Lower bounds from spin-reflection positivity for an acyclic C₁₂H₁₄ non-Kekulé diradical in the Pariser–Parr–Pople model

The molecule is C₁₂H₁₄, with the SMILES [CH2]C=CC(=CC=C)C(C=C)=C[CH2]. Its 12 carbons, numbered in that order, have one π orbital each, and the 11 bonds are 1–2–…–7, 8–9–10, 11–12, 4–8 and 8–11. The Hamiltonian is H = −t Σ hᵢⱼ + U Σ nᵢ↑nᵢ↓ + Σ Vᵢⱼ(nᵢ − 1)(nⱼ − 1), where hᵢⱼ = Σσ (c†ᵢσ cⱼσ + h.c.) hops along a bond. Here t = 2.4 eV and U = 11.13 eV. The geometry is idealized as flat, with bonds of 1.4 Å and 120° angles; 1–2–3–4, 2–3–4–8, 8–4–5–6, 3–4–8–9, 4–5–6–7, 4–8–9–10 and 4–8–11–12 are trans. The last sum has each pair of atoms once. At r Å apart, Vᵢⱼ is the Mataga–Nishimoto form U/(1 + Ur/14.4) rounded to 0.01 eV, which at the shortest distances gives 5.35 eV at 1.40 Å, 3.87 eV at 2.425 Å and 3.52 eV at 2.80 Å.

E(M) is the lowest energy of this finite lattice model with 12 π electrons and Sᶻ = M, that is, with total spin at least M. We certify these energies and the spin gap.

Bounds are rounded outwards (lower ones down, upper ones up), unless marked ≈. Differences and percentages come from the printed numbers.

Atoms 1, 3, 5, 7, 8, 10 and 12 form one sublattice, against five in the other, and we start from half the difference, M = 1. Exchange particles and holes for the down spins, with a sign on one sublattice. A state becomes a 792×792 matrix W, indexed by the occupations a of seven up electrons and b of seven down holes. H acts as L(W) = TW + WT + D∘W, where T is the spinless hopping, ∘ multiplies entries, and D(a, b) = ½Σᵢⱼ Vᵢⱼ(aᵢ − bᵢ)(aⱼ − bⱼ) with Vᵢᵢ = 11.13 eV. Moving one electron from atom 1 to 2 costs D = 11.13 − 5.35 = 5.78 eV. The matrix V has no eigenvalue below 4.54 eV, so the cross term −a·Vb is minus a Gram matrix.

Replacing a Hermitian W by |W| can't raise that term and changes no other, so some lowest state has W₀ ⪰ 0 (Lieb). If W ≻ 0 and L(W) ⪰ eW, then E(1) tr(W₀W) = tr(W₀L(W)) ≥ e tr(W₀W). This matrix form of Barta's bound needs only 792×792 factorizations for 627,264 amplitudes. The Hückel levels are ±5.266, ±3.817, ±3.394, ±2.400, ±1.945 and 0 (twice) eV. W = 1 has L(W) = 2T, so the lowest seven give e ≈ 2×(−16.822) = −33.644 eV. The best determinant found gives −17.90314 eV and a converged Lanczos vector −20.10080 eV. Errors below are measured from the latter, as shares of the correlation energy between the two, 2.19766 eV.

The matrix exp(−βT) is a projected spin-density-wave state, and multiplying its entries by exp(−gD), a Jastrow factor, keeps it positive (β and g are in 1/eV). With tr W² = 1 and δ = 10⁻⁷ added to the diagonal, the largest e and the Rayleigh quotient bracket E(1) (a dash is below −100):

β | g = 0 | g = 0.02 | g = 0.05 | g = 0.07 | g = 0.1
0.15 | [−24.3, −14.0] | [−24.9, −13.2] | [−25.9, −11.8] | [−26.5, −10.9] | [−27.4, −9.5]
0.3 | [−67, −17.7] | [−27.5, −17.7] | [−22.3, −17.1] | [−22.9, −16.4] | [−24.0, −15.2]
0.4 | [–, −18.0] | [−59, −18.4] | [−22.0, −18.4] | [−21.7, −18.1] | [−22.8, −17.2]
0.7 | [–, −17.2] | [–, −18.3] | [−43, −19.34] | [−26.8, −19.58] | [−22.7, −19.34]
1.5 | [–, −16.2] | [–, −17.5] | [−72, −18.9] | [−53, −19.50] | [−40, −19.68]
3 | [–, −16.0] | [–, −17.3] | [–, −18.8] | [−80, −19.37] | [−76, −19.60]

The best lower bound here, at β = 0.4 and g = 0.07, errs by 73%, and the best upper bound, at β = 1.5 and g = 0.1, by 19%. The latter state's own lower bound is worse than that of W = 1. Lanczos vectors grown from W = 1 needn't be positive, so δ is tuned for their lower bounds.

steps | least eigenvalue of W | δ | E(1) ≥ | error | E(1) ≤ | error
4 | −0.03 | 0.1 | −26.13 | 274% | −16.020 | 186%
8 | −0.02 | 0.1 | −23.04 | 134% | −19.335 | 35%
12 | −0.008 | 0.1 | −27.10 | 318% | −20.035 | 3.0%
16 | −0.002 | 0.03 | −28.44 | 379% | −20.0979 | 0.13%
24 | −3×10⁻⁵ | 3×10⁻⁴ | −23.10 | 136% | −20.10078 | 0.00091%
32 | −2×10⁻⁶ | 3×10⁻⁵ | −20.163 | 2.8% | −20.10079 | 0.00046%

After 94 Lanczos steps, W's eigenvalues begin 0.845, 0.208, 0.208, 0.203 and 0.199, and five of the 792 are below 10⁻⁷. With δ = 10⁻⁹ it proves −20.10081 ≤ E(1) ≤ −20.10080 eV, in 9.3 s. Other sectors go the same way.

M | size of W | free electrons | E(M) ≥ | E(M) ≤ | E(M) − E(M − 1)
0 | 924 | −33.644 | −20.1009 | −20.1008 | –
1 | 792 | −33.644 | −20.1009 | −20.1008 | [−0.0001, 0.0001]
2 | 495 | −29.754 | −17.5311 | −17.5310 | [2.5697, 2.5699]
3 | 220 | −24.954 | −14.7087 | −14.7086 | [2.8223, 2.8225]
4 | 66 | −18.166 | −10.6372 | −10.6371 | [4.0714, 4.0716]
5 | 12 | −10.532 | −6.2317 | −6.2316 | [4.4054, 4.4056]
6 | 1 | 0.000 | 0.0000 | 0.0000 | [6.2316, 6.2317]

So E(1) belongs to a triplet, no state lies more than 0.0001 eV below it, and the lowest state of higher spin is 2.5697 to 2.5699 eV above it, against 3.890 eV for free electrons.